C–H stretches of iodoacetonitrile with 2 quanta

In iodoacetonitrile (SMILES N#CCI), take 2 C–H bonds that share their C atom, and no other motion. With Δrᵢ a bond's extension and Morse parameters a = 1.94 Å⁻¹, let xᵢ = aᵢΔrᵢ ∈ ℝ, pᵢ = −i∂/∂xᵢ and yᵢ = 1 − exp(−xᵢ). Masses, angles and B3LYP/def2-SVP force constants, rounded, give in cm⁻¹

H = 68.2(p₁² + p₂²) − 3.61p₁p₂ + 36400(y₁² + y₂²) + 280y₁y₂.

With eigenvalues E₀ ≤ E₁ ≤ … counted by multiplicity, enclose the cluster E₃ to E₅, in which the bonds share 2 quanta. All claims are about this model, not about experiment.

Bounds, including derived ones and the highest Ritz value, are rounded outwards (lower ones down, upper ones up), and the fraction paid for each cross term is rounded up. Percentages come from the printed numbers.

Uncoupled, the Morse levels are 3151.178(v + ½) − 68.2(v + ½)². In products of those states the cluster's diagonal energies are 9010.9 for |20⟩, |02⟩; 9147.8 for |11⟩. Moving one quantum gives elements such as ⟨20|H|11⟩ = −45.5; for harmonic bonds 1 and 2 with a single quantum it would be −1.805·23.10 + 140/23.10 = −35.6, where 23.10 is √(36400/68.2). The eigenvalues of this block are the usual local-mode estimate, and are not bounds.

To count levels, pay for each cross term out of its two squares (2|ab| ≤ a² + b²). That leaves 0.973 of the pᵢ² terms and 0.996 of the yᵢ² terms, so H is at least a sum of Morse oscillators with levels 3102.123(v + ½) − 66.3586(v + ½)². It gives E₃ ≥ 8875, which is 108 too low. But it has just 6 states with at most 2 quanta, and the lowest of the others, |03⟩, proves E₆ ≥ 11579.

That is 2406 above the highest Ritz value in those 6 products, 9173.41, so Temple's inequality, with that Ritz vector's variance, gives E₅ ≥ 9170.20. For the other levels it would divide by spacings inside the cluster. Lehmann's method needs only the outer gap: if (H − λ)(H − 11579) is negative on a j-dimensional space, then E_(6−j) > λ. The table gives the distance between Lehmann's and Ritz's bounds before rounding, for three levels and for the widest in the cluster, which is also given relative to the cluster's spread of 189.

quanta in the basis | functions | E₀ | E₃ | E₅ | widest | widest/spread | time
≤ 2 | 6 | 0.022 | 2.5 | 3.2 | 3.2 | 1.7% | 30 ms
≤ 4 | 15 | 0.00016 | 0.45 | 0.26 | 0.45 | 0.24% | 30 ms
≤ 6 | 28 | 2.5×10⁻⁶ | 0.0069 | 0.0040 | 0.0069 | 0.0037% | 30 ms
≤ 8 | 45 | 1.3×10⁻⁷ | 0.00016 | 0.00011 | 0.00016 | 8.5×10⁻⁵% | 30 ms

The best enclosures are 3116.85663 ≤ E₀ ≤ 3116.85664 and the following. The last column is the Ritz state's weight on products with all quanta in one bond, uncertified.

level | enclosure | block's eigenvalue | which is | weight
E₃ | [8983.12101, 8983.12118] | 8984.15 | too high | 0.87
E₄ | [9011.27501, 9011.27517] | 9012.33 | too high | 1.00
E₅ | [9172.06724, 9172.06736] | 9173.11 | too high | 0.13

The same calculation encloses the lower clusters. The lowest 2 levels of a cluster span [66.692, 66.693] with 1 quantum and [28.153, 28.155] with 2. So for these C–H bonds the span provably shrinks from 1 to 2 quanta.

Gaps and ratios use the printed bounds unless stated. Intermediate decimals and uncertified values are each rounded from full precision.